Young-diagram inequalities for an SU(4) strip with two sites, one triangle and one square per cell

For each n ∈ ℤ, the sites aₙ and bₙ have four states (colours), P swaps two sites, and

H = Σₙ [P(aₙ, bₙ) + P(aₙ, aₙ₊₁) + P(aₙ, bₙ₊₁) + P(bₙ, aₙ₊₂)].

Bound the ground-state energy per cell, e, in exact rationals.

Bounds are rounded outwards (lower ones down, upper ones up). The gap and percentages come from the printed bounds.

Averaged over n, let x = ⟨P(aₙ, bₙ)⟩, y = ⟨P(aₙ, aₙ₊₁)⟩, z = ⟨P(aₙ, bₙ₊₁)⟩ and u = ⟨P(bₙ, aₙ₊₂)⟩, so that e = x + y + z + u. A block here is two groups of sites, with one coupling inside each and one between them. The sum P(A) of all swaps in a group equals Σ(column − row) over the boxes of its Young diagram, which has at most four rows and is written by row lengths. The swaps across are P(A; B) = P(A ∪ B) − P(A) − P(B), and α⊗β → γ gives the diagrams of A, B and A ∪ B. A block's lowest level is a linear inequality on the means, and a linear program combines these.

Single bonds give x ≥ −1, y ≥ −1, z ≥ −1 and u ≥ −1, so e ≥ −1 − 1 − 1 − 1 = −4. Such blocks of three or four gain nothing in x, y, z and u alone.

Blocks of five sites:
- P(b₁, a₂, b₃, b₄; a₃) is least for [211]⊗[1] → [2111], at −5 + 2 = −3, so x + y + z + u ≥ −3 (the last optimum had −4).
Then e = (x + y + z + u) ≥ −3. An optimal point is x = −4/5, y = −3/5, z = −1, u = −3/5.

Blocks of up to six sites:
- 2P(a₁, a₂; b₂) − P(a₁, a₂) is least for [11]⊗[1] → [111], at 2(−3 + 1) − (−1) = −3, tied with [2]⊗[1] → [21], so 2x − y + 2z ≥ −3.
- P(b₁, a₂, b₃, a₄, b₄; a₃) is least for [221]⊗[1] → [2211], at −5 + 2 = −3, tied with [311]⊗[1] → [3111], so x + 2y + z + u ≥ −3 (was −18/5).
Then e = (1/5)(2x − y + 2z) + (3/5)(x + 2y + z + u) + (2/5)u ≥ −3/5 − 9/5 − 2/5 = −14/5 = −2.8. An optimal point is x = −3/5, y = −1/5, z = −1, u = −1.

Bring in the uncoupled p = ⟨P(bₙ, bₙ₊₁)⟩, q = ⟨P(bₙ, bₙ₊₂)⟩ and r = ⟨P(bₙ, bₙ₊₃)⟩, which must cancel in the end:
- P(b₁, a₂, a₄, b₄; b₂, a₃) is least for [211]⊗[2] → [2211], at −5 + 2 − 1 = −4, tied with [22]⊗[11] → [2211], [22]⊗[2] → [222] and [31]⊗[11] → [3111], so x + 2y + z + 2u + p + q ≥ −4.
- 3P(b₁, b₃, b₄; a₃) − P(b₁, b₃, b₄) is least for [111]⊗[1] → [1111], at 3(−6 + 3) − (−3) = −6, tied with [21]⊗[1] → [211] and [3]⊗[1] → [31], so 3x + 3z + 3u − p − q − r ≥ −6.
- 2P(b₁, b₂; a₁) − P(b₁, b₂) is least for [11]⊗[1] → [111], at 2(−3 + 1) − (−1) = −3, tied with [2]⊗[1] → [21], so 2x + 2z − p ≥ −3.
- 2P(b₁, b₃; a₃) − P(b₁, b₃) is least for [11]⊗[1] → [111], at 2(−3 + 1) − (−1) = −3, tied with [2]⊗[1] → [21], so 2x + 2u − q ≥ −3.
- 2P(b₁, a₃; b₄) − P(b₁, a₃) is least for [11]⊗[1] → [111], at 2(−3 + 1) − (−1) = −3, tied with [2]⊗[1] → [21], so 2z − u + 2r ≥ −3.
Then e = (7/20)(x + 2y + z + u) + (3/20)(x + 2y + z + 2u + p + q) + (1/10)(3x + 3z + 3u − p − q − r) + (1/20)(2x + 2z − p) + (1/20)(2x + 2u − q) + (1/20)(2z − u + 2r) ≥ −21/20 − 3/5 − 3/5 − 3/20 − 3/20 − 3/20 = −27/10 = −2.7. An optimal point is x = −7/10, y = −3/10, z = −9/10, u = −4/5, p = −1/5, q = 0, r = −1.

All two-group blocks of up to six among seven consecutive sites (ordered a₁, b₁, a₂, …), with 12 unknowns, give e ≥ −2.6967 from 11 inequalities, a separate certificate that is not printed. The uncoupled p, q and r were picked with hindsight, by trying subsets of the means in this program's certificate.

From above, take products of antisymmetrized blocks. A swap is −1 inside one, and between blocks its mean is the chance of equal colours. Periods of 1, 2, 3 and 4 cells were searched.
- Single sites, repeated every two cells: give colour 1 to a₁, colour 2 to b₁, b₂ and colour 3 to a₂. Then x = 0, y = 0, z = 0 and u = 0, so e ≤ 0.
- Pairs, repeated every two cells: antisymmetrize a₁b₂ in colours {1, 2} and a₂b₃ in colours {3, 4}. Then x = 0, y = 0, z = −1 and u = 0, so e ≤ −1.
- Up to four sites, repeated every two cells: antisymmetrize a₁b₁a₂b₂ in a singlet. Then x = −1, y = (−1 + 1/4)/2 = −3/8, z = (−1 + 1/4)/2 = −3/8 and u = 1/4, so e ≤ −3/2 = −1.5.

Numerically, weighted clusters of 8 sites certify e ≥ −2.524 (1 s), and a matrix-product state of bond dimension 32 certifies e ≤ −1.947 (5 s). The gap between the rational bounds −2.6967 (from all two-group blocks) and −3/2 is 1.20, about 41% of the best upper bound's depth below the infinite-temperature energy of 1.

The matrix-product state has x = −0.646, y = −0.390, z = −0.821, u = −0.091, p = −0.232, q = 0.297 and r = 0.121 (uncertified).

With coupling J on the u bonds, e = x + y + z + Ju. Keep to coupled pairs. Other blocks then matter too:
- P(a₁, b₂, a₃, b₃; a₂) is least for [211]⊗[1] → [2111], at −5 + 2 = −3, so x + 2y + z ≥ −3.

J | optimal x, y, z, u | e ≥
0 to 3/5 | −4/5, −3/5, −1, 0 | −12/5
3/5 to 4 | −3/5, −1/5, −1, −1 | −9/5 − J